Two-mode Rabi model: can a converged truncation be trusted?

A doublet (σz = ±1, σ₊ = σ₋† = |↑⟩⟨↓|) couples to untruncated oscillators a and b. In units of a's quantum,
H = a†a + b†b + 6σz + 1.04(ab + a†b†)(σ₊ + σ₋).
Among the states that H connects to |0,1,↓⟩ (no quanta in a, one in b), the lowest level seems to settle when a few are kept. Is that plateau the sector's ground energy?

Bounds are rounded outwards (lower ones down, upper ones up).

abσ₊ annihilates |0,1,↓⟩, and a†b†σ₊ and a†b†σ₋ alternately generate |0,1,↓⟩, |1,2,↑⟩, |2,3,↓⟩, |3,4,↑⟩, |4,5,↓⟩, …. In this chain d(n) = ⟨n|H|n⟩ and β(n) = ⟨n−1|H|n⟩², counting sites from 0.
|2j,2j+1,↓⟩: d(2j) = 2j + (2j+1) − 6 = 4j − 5, β(2j) = 1.0816(2j+1)(2j).
|2j+1,2j+2,↑⟩: d(2j+1) = (2j+1) + (2j+2) + 6 = 4j + 9, β(2j+1) = 1.0816(2j+2)(2j+1).
Thus d = −5, 9, −1, 13, 3, 17, 7, 21, … and β = 0, 2.1632, 6.4896, 12.9792, 21.632, 32.448, 45.4272, 60.5696, ….

Cut after sites 1, 2, 3, 4, 6 and 8, the chain gives the upper bounds −5.152845, −5.171468, −5.175852, −5.176811, −5.177152 and −5.177183.

Further along, a flat wave of alternating sign has about this energy:
n | (d(n) + d(n+1))/2 | β(n+1) | β(n+2) | mean d minus both √β
2 | 6 | 12.9792 | 21.632 | −2.25
4 | 10 | 32.448 | 45.4272 | −2.44
10 | 22 | 142.7712 | 168.7296 | −2.94
20 | 42 | 499.6992 | 547.2896 | −3.75
40 | 82 | 1862.5152 | 1953.3696 | −5.35
100 | 202 | 11142.6432 | 11363.2896 | −10.2
200 | 402 | 43915.1232 | 44352.0896 | −18.2
400 | 802 | 174356.0832 | 175225.6896 | −34.2

Far out, d grows as 4j and √β as 2.08j. Put the amplitudes 1, −1, … on the 40 sites from n = 2j, which have 39 links between them. The energy is (Σd − 2Σ√β)/40:
j | Σd | Σ√β ≥ | energy ≤
10 | 3200 | 1642.54 | −2.1
50 | 9600 | 4887.43 | −4.3
100 | 17600 | 8943.45 | −7.1
200 | 33600 | 17055.46 | −12.7
1000 | 161600 | 81951.47 | −57.5
Its leading term is (4 − 78·2.08/40)j ≈ −0.0560j, which tends to −∞. So H has no lower bound in this sector, and −5.177183 is not a ground-state energy.

Longer cuts give −5.177187 after site 60, −7.27 after site 100 and −14 after site 200.